H₄³⁺ as a rhombus, lowest π state: a lower bound from the local energy, built term by term

An electron moves around these fixed nuclei, with positions (x, y, z) in bohr:
  1: charge 1 at (6.09, 0, 0)
  2: charge 1 at (−6.09, 0, 0)
  3: charge 1 at (0, 3.5, 0)
  4: charge 1 at (0, −3.5, 0)
E is the lowest level that is odd in z. In atomic units, without the constant repulsion between the nuclei, H = −∇²/2 + V, where V is the sum over the nuclei of −(charge)/(distance from the nucleus). The lowest such state is χ = z times a positive function, as it has no nodes beyond those that its symmetry forces. Since ∇²χ = 0, ∇²(χf) = χΔf, where Δf = ∇²f + 2∇χ·∇f/χ.
A variational calculation with many Gaussians gives E ≈ −0.5658 (computed). The task is to prove a lower bound without a basis set.

Terms that are alike share a coefficient, and are written as sums:
  Σ is over all the nuclei
  Σ_A is over nuclei 1 and 2
  Σ_B is over nuclei 3 and 4
  Σ_K is over the pairs (1, 3), (1, 4), (2, 3) and (2, 4), 7.0 apart
  Σ_L is over the pair (3, 4), 7.0 apart
  Σ_T is over the triples (1, 3, 4) and (2, 3, 4)
Inside a sum, a, b and d are the electron's distances from the first, second and third nucleus. So |∇a| = 1 and Δa = 4/a, and c = ∇a·∇b is the cosine of the angle between the directions to the two nuclei. Also r² = x² + y² + z².

The local energy of φ = χ exp(−S) is
  W = Hφ/φ = V + ΔS/2 − |∇S|²/2.
For any state ψ of this symmetry, integration by parts gives ⟨ψ|H − W|ψ⟩ = ∫|∇ψ − ψ∇φ/φ|²/2 ≥ 0, so E ≥ inf W (Barta's inequality). Here S must be finite inside the region. It may have cusps, but no kink across a surface, which would add a delta function to W. W is concave in the coefficients of S, so optimizing them is a convex problem with one constraint for each configuration, and only a few constraints are active. Adding a multiple of f to S changes W at the rate Δf/2 − ∇S·∇f. It can raise the best bound by at most its coefficient times the sum of these rates, weighted by the active constraints' Lagrange multipliers. Limits are for ε → 0⁺. Where W diverges, the constraint is that its leading coefficient is not negative, and the rates are those of that coefficient. The rates use the printed coefficients. Multipliers and optimized values are only computed. The multipliers add up to 1, apart from those where W diverges, and negligible ones are left out. “Proved” means that W ≥ the bound was verified for all configurations by interval arithmetic on boxes, with 1/r as a coordinate far away, and with each pole bounded through its coefficient. Proved bounds are rounded down, and the gaps and their percentages come from the bounds and E as printed.

Start with S = α Σ_A(a) + β Σ_B(a), a product of orbitals on all the nuclei. W's poles at the nuclei must not be negative, so α ≥ 1/2 and β ≥ 1/2. But far away all the ∇a are parallel, so |∇S|² tends to at least 4, and the best bound is only −2. S needs each cusp only near its own nucleus.

Each new term comes from a scan of simple ones, with additive constants sized from the variational calculation. Every candidate in turn is added, with all the coefficients roughly optimized, and one is picked by how close its bound comes to the computed E, with a penalty for a long formula. The other candidates shown are sampled afterwards, favouring those that gain, but leaving out any that beat it or nearly tie. Pairs of the candidates shown are tried too, though some may be skipped. A pair is kept only if it looks clearly better than those tried that include the term picked and have no tiny coefficient. The search also tries dropping a term that it added earlier. These tries are reported only when they are adopted.

Round 1. About 130 candidates are tried for a term γf, including these:
  f = Σ_L(ln(10 + ab)), Δf = Σ_L(4a/(b(10 + ab)) + 4b/(a(10 + ab)) + 2c/(10 + ab) − a²/(10 + ab)² − b²/(10 + ab)² − 2abc/(10 + ab)²).
  f = ln(0.7 Σ_A(exp(−0.25a)) + Σ_B(exp(−0.25a))).
  f = 1/(30 + r²), Δf = 8r²/(30 + r²)³ − 10/(30 + r²)².
  f = ln(Σ(1/(10 + a)²)), for which, with m for the sum, ∇m = Σ((−2/(10 + a)³)∇a), Δm = Σ(6/(10 + a)⁴ − 8/(a(10 + a)³)) and Δf = Δm/m − |∇m|²/m².
  f = Σ_L((a − b)²/(a + b)²), Δf = Σ_L(8(a − b)/(a(a + b)²) − 8(a − b)/(b(a + b)²) + 4(1 − c)/(a + b)² − 8(a − b)²/(a(a + b)³) − 8(a − b)²/(b(a + b)³) + 12(1 + c)(a − b)²/(a + b)⁴).
With all the coefficients optimized again:
  f | best γ | bound
  Σ_L(ln(10 + ab)) | 3.1 | −0.709
  ln(0.7 Σ_A(exp(−0.25a)) + Σ_B(exp(−0.25a))) | −2.9 | −0.579
  1/(30 + r²) | no gain (meaning under about 1% of what is left to gain)
  ln(Σ(1/(10 + a)²)) | −7.1 | −0.596
  Σ_L((a − b)²/(a + b)²) | −2.3 | −0.789
Keep ln(0.7 Σ_A(exp(−0.25a)) + Σ_B(exp(−0.25a))), so that S = α Σ_A(a) + β Σ_B(a) + γ ln(0.7 Σ_A(exp(−0.25a)) + Σ_B(exp(−0.25a))).
With γ = −2.9, β = 0.02 and α = 0.053, E ≥ −0.5791 is proved, which leaves a gap of 0.013 to the computed E.

Round 2. About 130 candidates are tried for a term δf, including these:
  f = ln(Σ(1/(10 + a)²)).
  f = ln(Σ(1/(20 + a)²)), for which, with m for the sum, ∇m = Σ((−2/(20 + a)³)∇a), Δm = Σ(6/(20 + a)⁴ − 8/(a(20 + a)³)) and Δf = Δm/m − |∇m|²/m².
  f = Σ_L(ab/(1 + a + b)), Δf = Σ_L(4a/(b(1 + a + b)) + 4b/(a(1 + a + b)) + 2c/(1 + a + b) − 2a(3 + c)/(1 + a + b)² − 2b(3 + c)/(1 + a + b)² + 4ab(1 + c)/(1 + a + b)³).
  f = Σ_K(1/(a + b)), Δf = Σ_K(−4/(a(a + b)²) − 4/(b(a + b)²) + 4(1 + c)/(a + b)³).
With all the coefficients optimized again:
  f | best δ | bound
  ln(Σ(1/(10 + a)²)) | 1.2 | −0.5768
  ln(Σ(1/(20 + a)²)) | 2.5 | −0.5766
  Σ_L(ab/(1 + a + b)) | −0.17 | −0.5769
  Σ_K(1/(a + b)) | 1.0 | −0.5735
Keep Σ_K(1/(a + b)), so that S = α Σ_A(a) + β Σ_B(a) + γ ln(0.7 Σ_A(exp(−0.25a)) + Σ_B(exp(−0.25a))) + δ Σ_K(1/(a + b)).
With δ = 1, γ = −2.97, β = 0.033 and α = 0.059, E ≥ −0.5737 is proved, which leaves a gap of 0.0079.
At the optimum, the active constraints are:
  (1) (0, 0, 3.4), 4.9 from nuclei 3 and 4: multiplier 0.48
  (2) (1.7, 0, 0), 3.9 from nuclei 3 and 4: multiplier 0.24
  (3) (0, 6.3, 0), 2.8 from nucleus 3: multiplier 0.17
  (4) (8.2, 0, 0), 2.1 from nucleus 1: multiplier 0.11

Round 3. About 120 candidates are tried for a term ηf, including these:
  f = Σ_L((a − b)²/(a + b)²).
  f = ln(1.5 Σ_A(exp(−0.4a)) + Σ_B(exp(−0.4a))).
  f = Σ_T(abd/(a + b + d)³).
  f = Σ_A(1/(3 + a²)), Δf = Σ_A(8a²/(3 + a²)³ − 10/(3 + a²)²).
With all the coefficients optimized again:
  f | rates at (1), (2), (3), (4) | weighted sum | best η | bound
  Σ_L((a − b)²/(a + b)²) | 0.022, 0.053, 0.013, 0.0019 | 0.026 | 0.031 | −0.5728
  ln(1.5 Σ_A(exp(−0.4a)) + Σ_B(exp(−0.4a))) | 0.038, −0.11, 0.079, −0.0098 | 0.0042 | 0.54 | −0.5716
  Σ_T(abd/(a + b + d)³) | −0.0020, −0.0035, −0.0013, −0.000080 | −0.0020 | −0.47 | −0.5729
  Σ_A(1/(3 + a²)) | 0.0018, −0.0056, 0.0029, 0.019 | 0.0021 | no gain
Keep ln(1.5 Σ_A(exp(−0.4a)) + Σ_B(exp(−0.4a))), so that S = α Σ_A(a) + β Σ_B(a) + γ ln(0.7 Σ_A(exp(−0.25a)) + Σ_B(exp(−0.25a))) + δ Σ_K(1/(a + b)) + η ln(1.5 Σ_A(exp(−0.4a)) + Σ_B(exp(−0.4a))).
With η = 0.5, δ = 0.9, γ = −4.15, β = −0.023 and α = 0.068, E ≥ −0.5717 is proved, which leaves a gap of 0.0059.
At the optimum, the active constraints are:
  (1) (0, 0, 2.5), 4.3 from nuclei 3 and 4: multiplier 0.57
  (2) (8.1, 0, 2), 2.8 from nucleus 1: multiplier 0.32
  (3) (1.7, 0, 0), 3.9 from nuclei 3 and 4: multiplier 0.11

Round 4. About 110 candidates are tried for a term ζf, including these:
  f = Σ_L(ln(30 + ab)), Δf = Σ_L(4a/(b(30 + ab)) + 4b/(a(30 + ab)) + 2c/(30 + ab) − a²/(30 + ab)² − b²/(30 + ab)² − 2abc/(30 + ab)²).
  f = Σ_T(1/(a + b + d)).
  f = z²/(30 + r²), Δf = 6/(30 + r²) − 18z²/(30 + r²)² + 8r²z²/(30 + r²)³.
  f = ln(Σ(1/(2 + a))), for which, with m for the sum, ∇m = Σ((−1/(2 + a)²)∇a), Δm = Σ(2/(2 + a)³ − 4/(a(2 + a)²)) and Δf = Δm/m − |∇m|²/m².
  f = Σ_L(ab/(1 + a + b)).
  f = Σ_T(ln(a² + b² + d²)).
  f = Σ_L((a − b)²/(a + b)²).
With all the coefficients optimized again:
  f | rates at (1), (2), (3) | weighted sum | best ζ | bound
  Σ_L(ln(30 + ab)) | 0.025, −0.088, 0.060 | −0.0073 | −0.12 | −0.5710
  Σ_T(1/(a + b + d)) | −0.0030, 0.0053, −0.013 | −0.0014 | −1.0 | −0.5708
  z²/(30 + r²) | −0.0068, 0.016, 0.091 | 0.011 | 0.031 | −0.5713
  ln(Σ(1/(2 + a))) | −0.0083, 0.049, −0.045 | 0.0060 | 0.067 | −0.5712
  Σ_L(ab/(1 + a + b)) | 0.035, −0.27, 0.13 | −0.052 | −0.031 | −0.5706
  Σ_T(ln(a² + b² + d²)) | 0.15, −0.23, 0.40 | 0.056 | 0.027 | −0.5705
  Σ_L((a − b)²/(a + b)²) | 0.036, 0.0018, 0.053 | 0.027 | 0.026 | −0.5711
Keep Σ_T(ln(a² + b² + d²)), so that S = α Σ_A(a) + β Σ_B(a) + γ ln(0.7 Σ_A(exp(−0.25a)) + Σ_B(exp(−0.25a))) + δ Σ_K(1/(a + b)) + η ln(1.5 Σ_A(exp(−0.4a)) + Σ_B(exp(−0.4a))) + ζ Σ_T(ln(a² + b² + d²)).
With ζ = 0.03, η = 0.5, δ = 1.2, γ = −4.21, β = −0.032 and α = 0.071, E ≥ −0.5708 is proved, which leaves a gap of 0.0050.
At the optimum, the active constraints are:
  (1) (0, 3.6, 3.1), 3.1 from nucleus 3: multiplier 0.771
  (2) (2.8, 0, 0), 3.3 from nucleus 1: multiplier 0.2
  (3) (0, 2.4, 0), 1.1 from nucleus 3: multiplier 0.02
  (4) (8.3, 0, 2.4), 3.3 from nucleus 1: multiplier 0.009

Round 5. About 100 candidates are tried for a term κf, including these:
  f = x²y²/(30 + r²)³, Δf = 2x²/(30 + r²)³ + 2y²/(30 + r²)³ − 78x²y²/(30 + r²)⁴ + 48r²x²y²/(30 + r²)⁵.
  f = ln(Σ(1/(10 + a)²)).
  f = ln(3 + r²), Δf = 10/(3 + r²) − 4r²/(3 + r²)².
  f = ln(10 + r²), Δf = 10/(10 + r²) − 4r²/(10 + r²)².
  f = Σ_B(ln(3 + a)), Δf = Σ_B(4/(a(3 + a)) − 1/(3 + a)²).
  f = z²/(3 + r²), Δf = 6/(3 + r²) − 18z²/(3 + r²)² + 8r²z²/(3 + r²)³.
With all the coefficients optimized again:
  f | rates at (1), (2), (3), (4) | weighted sum | best κ | bound
  x²y²/(30 + r²)³ | 0.000089, 0.00014, 0.00013, 0.000060 | 0.00010 | 39 | −0.5695
  ln(Σ(1/(10 + a)²)) | 0.018, −0.048, −0.14, 0.049 | 0.0019 | 0.11 | −0.5704
  ln(3 + r²) | −0.10, 0.23, 0.53, −0.14 | −0.022 | no gain
  ln(10 + r²) | −0.069, 0.17, 0.33, −0.13 | −0.014 | −0.017 | −0.5704
  Σ_B(ln(3 + a)) | −0.037, 0.071, 0.42, −0.093 | −0.0068 | −0.018 | −0.5704
  z²/(3 + r²) | −0.025, 0.28, 0.34, 0.018 | 0.044 | no gain
Keep x²y²/(30 + r²)³, so that S = α Σ_A(a) + β Σ_B(a) + γ ln(0.7 Σ_A(exp(−0.25a)) + Σ_B(exp(−0.25a))) + δ Σ_K(1/(a + b)) + η ln(1.5 Σ_A(exp(−0.4a)) + Σ_B(exp(−0.4a))) + ζ Σ_T(ln(a² + b² + d²)) + κx²y²/(30 + r²)³.
With κ = 40, ζ = 0.03, η = 0.6, δ = 1.2, γ = −4.423, β = −0.0389 and α = 0.0702, E ≥ −0.5696 is proved, which leaves a gap of 0.0038.
At the optimum, the active constraints are:
  (1) (0, 0, 3.43), 4.9 from nuclei 3 and 4: multiplier 0.743
  (2) (8.2, 2.1, 0), 3.0 from nucleus 1: multiplier 0.16
  (3) (4.3, 0, 0), 1.8 from nucleus 1: multiplier 0.06
  (4) (1.4, 2.5, 0), 1.7 from nucleus 3: multiplier 0.03
  (5) (0, 3.2, 0), 0.30 from nucleus 3: multiplier 0.007
  (6) (ε, 3.5, 0), on nucleus 3: εW → 2β − 0.353γ − 0.0811δ − 0.644η − 1 (to three digits), multiplier 0.0037

Round 6. About 100 candidates are tried for a term νf, including these:
  f = x²y²/(3 + r²)³, Δf = 2x²/(3 + r²)³ + 2y²/(3 + r²)³ − 78x²y²/(3 + r²)⁴ + 48r²x²y²/(3 + r²)⁵.
  f = Σ_K((a − b)⁴), Δf = Σ_K(16(a − b)³/a − 16(a − b)³/b + 24(1 − c)(a − b)²).
  f = y²/(30 + r²)², Δf = 2/(30 + r²)² − 36y²/(30 + r²)³ + 24r²y²/(30 + r²)⁴.
  f = x²/(10 + r²), Δf = 2/(10 + r²) − 18x²/(10 + r²)² + 8r²x²/(10 + r²)³.
  f = z²/(30 + r²).
  f = Σ_A(ln(3 + a)), Δf = Σ_A(4/(a(3 + a)) − 1/(3 + a)²).
  f = x²/(30 + r²)², Δf = 2/(30 + r²)² − 36x²/(30 + r²)³ + 24r²x²/(30 + r²)⁴.
The rates are left out, because not all their weighted sums are reliable.
With all the coefficients optimized again:
  f | best ν | bound
  x²y²/(3 + r²)³ | no gain
  Σ_K((a − b)⁴) | −0.000011 | −0.5689
  y²/(30 + r²)² | 3.8 | −0.5685
  x²/(10 + r²) | 0.057 | −0.5689
  z²/(30 + r²) | −0.11 | −0.5680
  Σ_A(ln(3 + a)) | −0.087 | −0.5694
  x²/(30 + r²)² | 6.2 | −0.5684
Some of their pairs, including the one that looked best, as νf + τg:
  f | g | best ν, τ | bound
  Σ_K((a − b)⁴) | Σ_A(ln(3 + a)) | −0.0000099, −0.089 | −0.5688
  z²/(30 + r²) | x²/(30 + r²)² | −0.079, 2.6 | −0.5679
  x²/(10 + r²) | x²/(30 + r²)² | −0.16, 19 | −0.5677
  Σ_A(ln(3 + a)) | x²/(30 + r²)² | −0.65, 10 | −0.5673
Keep Σ_A(ln(3 + a)) and x²/(30 + r²)², so that S = α Σ_A(a) + β Σ_B(a) + γ ln(0.7 Σ_A(exp(−0.25a)) + Σ_B(exp(−0.25a))) + δ Σ_K(1/(a + b)) + η ln(1.5 Σ_A(exp(−0.4a)) + Σ_B(exp(−0.4a))) + ζ Σ_T(ln(a² + b² + d²)) + κx²y²/(30 + r²)³ + ν Σ_A(ln(3 + a)) + τx²/(30 + r²)².
With τ = 10, ν = −0.65, κ = 56, ζ = 0.03, η = 0.96, δ = −0.03, γ = −5.504, β = −0.16 and α = 0.1797, E ≥ −0.56738 is proved, which leaves a gap of 0.0016.
At the optimum, the active constraints are:
  (1) (0, 0, 3.54), 5.0 from nuclei 3 and 4: multiplier 0.51
  (2) (1.6, 4.4, 0), 1.8 from nucleus 3: multiplier 0.16
  (3) (3.4, 0, 1.5), 3.1 from nucleus 1: multiplier 0.14
  (4) (6.4, 0, 5.3), 5.3 from nucleus 1: multiplier 0.13
  (5) (2.3, 0, 0.4), 3.8 from nucleus 1: multiplier 0.04
  (6) (0, 3.3, 1.2), 1.2 from nucleus 3: multiplier 0.02

Round 7. The term Σ_K(1/(a + b)) now adds little, as the others alone can reach −0.56732.
Drop it, so that S = α Σ_A(a) + β Σ_B(a) + γ ln(0.7 Σ_A(exp(−0.25a)) + Σ_B(exp(−0.25a))) + η ln(1.5 Σ_A(exp(−0.4a)) + Σ_B(exp(−0.4a))) + ζ Σ_T(ln(a² + b² + d²)) + κx²y²/(30 + r²)³ + ν Σ_A(ln(3 + a)) + τx²/(30 + r²)².
With τ = 10, ν = −0.64, κ = 56, ζ = 0.032, η = 0.95, γ = −5.483, β = −0.1584 and α = 0.1778, E ≥ −0.56738 is proved, which leaves a gap of 0.0016.
At the optimum, the active constraints are:
  (1) (0, 0, 3.6), 5.0 from nuclei 3 and 4: multiplier 0.5
  (2) (1.6, 4.4, 0), 1.8 from nucleus 3: multiplier 0.16
  (3) (6.2, 0, 5.1), 5.1 from nucleus 1: multiplier 0.15
  (4) (3.4, 0, 1.2), 2.9 from nucleus 1: multiplier 0.12
  (5) (2.3, 0, 0), 3.8 from nucleus 1: multiplier 0.05
  (6) (0, 3.2, 1.2), 1.2 from nucleus 3: multiplier 0.02

Round 8. About 90 candidates are tried for a term δf, including these:
  f = Σ_L(ln(10 + (a − b)²)), Δf = Σ_L(8(a − b)/(a(10 + (a − b)²)) − 8(a − b)/(b(10 + (a − b)²)) + 4(1 − c)/(10 + (a − b)²) + 8(a − b)²(c − 1)/(10 + (a − b)²)²).
  f = Σ_T(1/(a + b + d)).
  f = 1/Σ(1/(2 + a)), for which, with m for the sum, ∇m = Σ((−1/(2 + a)²)∇a), Δm = Σ(2/(2 + a)³ − 4/(a(2 + a)²)) and Δf = 2|∇m|²/m³ − Δm/m².
  f = ln(Σ(1/(2 + a))).
  f = Σ_L(ln(3 + (a − b)²)), Δf = Σ_L(8(a − b)/(a(3 + (a − b)²)) − 8(a − b)/(b(3 + (a − b)²)) + 4(1 − c)/(3 + (a − b)²) + 8(a − b)²(c − 1)/(3 + (a − b)²)²).
  f = x²y²/(10 + r²)³, Δf = 2x²/(10 + r²)³ + 2y²/(10 + r²)³ − 78x²y²/(10 + r²)⁴ + 48r²x²y²/(10 + r²)⁵.
With all the coefficients optimized again:
  f | rates at (1), (2), (3), (4), (5), (6) | weighted sum | best δ | bound
  Σ_L(ln(10 + (a − b)²)) | 0.19, −0.21, 0.064, 0.19, 0.28, −0.32 | 0.10 | 0.0049 | −0.56700
  Σ_T(1/(a + b + d)) | 0.0019, 0.0016, 0.0046, −0.0069, −0.012, −0.0098 | 0.00027 | 0.61 | −0.56724
  1/Σ(1/(2 + a)) | −0.0206, 0.0576, −0.110, 0.0793, 0.0768, 0.231 | 0.00039 | no gain
  ln(Σ(1/(2 + a))) | 0.0138, −0.0228, 0.0472, −0.0443, −0.0454, −0.137 | 0.000006 | no gain
  Σ_L(ln(3 + (a − b)²)) | 0.65, −0.25, 0.21, 0.65, 0.93, −0.41 | 0.43 | 0.0012 | −0.56711
  x²y²/(10 + r²)³ | 0, −0.00074, 0.000093, 0.00095, 0.0015, 0.0010 | 0.00010 | 0.29 | −0.56730
Keep Σ_L(ln(10 + (a − b)²)), so that S = α Σ_A(a) + β Σ_B(a) + γ ln(0.7 Σ_A(exp(−0.25a)) + Σ_B(exp(−0.25a))) + η ln(1.5 Σ_A(exp(−0.4a)) + Σ_B(exp(−0.4a))) + ζ Σ_T(ln(a² + b² + d²)) + κx²y²/(30 + r²)³ + ν Σ_A(ln(3 + a)) + τx²/(30 + r²)² + δ Σ_L(ln(10 + (a − b)²)).
With δ = 0.005, τ = 9, ν = −0.62, κ = 53, ζ = 0.02, η = 0.92, γ = −5.386, β = −0.146 and α = 0.1715, E ≥ −0.56706 is proved, which leaves a gap of 0.0013.

In all, S = 0.1715 Σ_A(a) − 0.146 Σ_B(a) − 5.386 ln(0.7 Σ_A(exp(−0.25a)) + Σ_B(exp(−0.25a))) + 0.92 ln(1.5 Σ_A(exp(−0.4a)) + Σ_B(exp(−0.4a))) + 0.02 Σ_T(ln(a² + b² + d²)) + 53x²y²/(30 + r²)³ − 0.62 Σ_A(ln(3 + a)) + 9x²/(30 + r²)² + 0.005 Σ_L(ln(10 + (a − b)²))
gives E ≥ −0.56706. The gap is 0.22% of the binding energy, −E.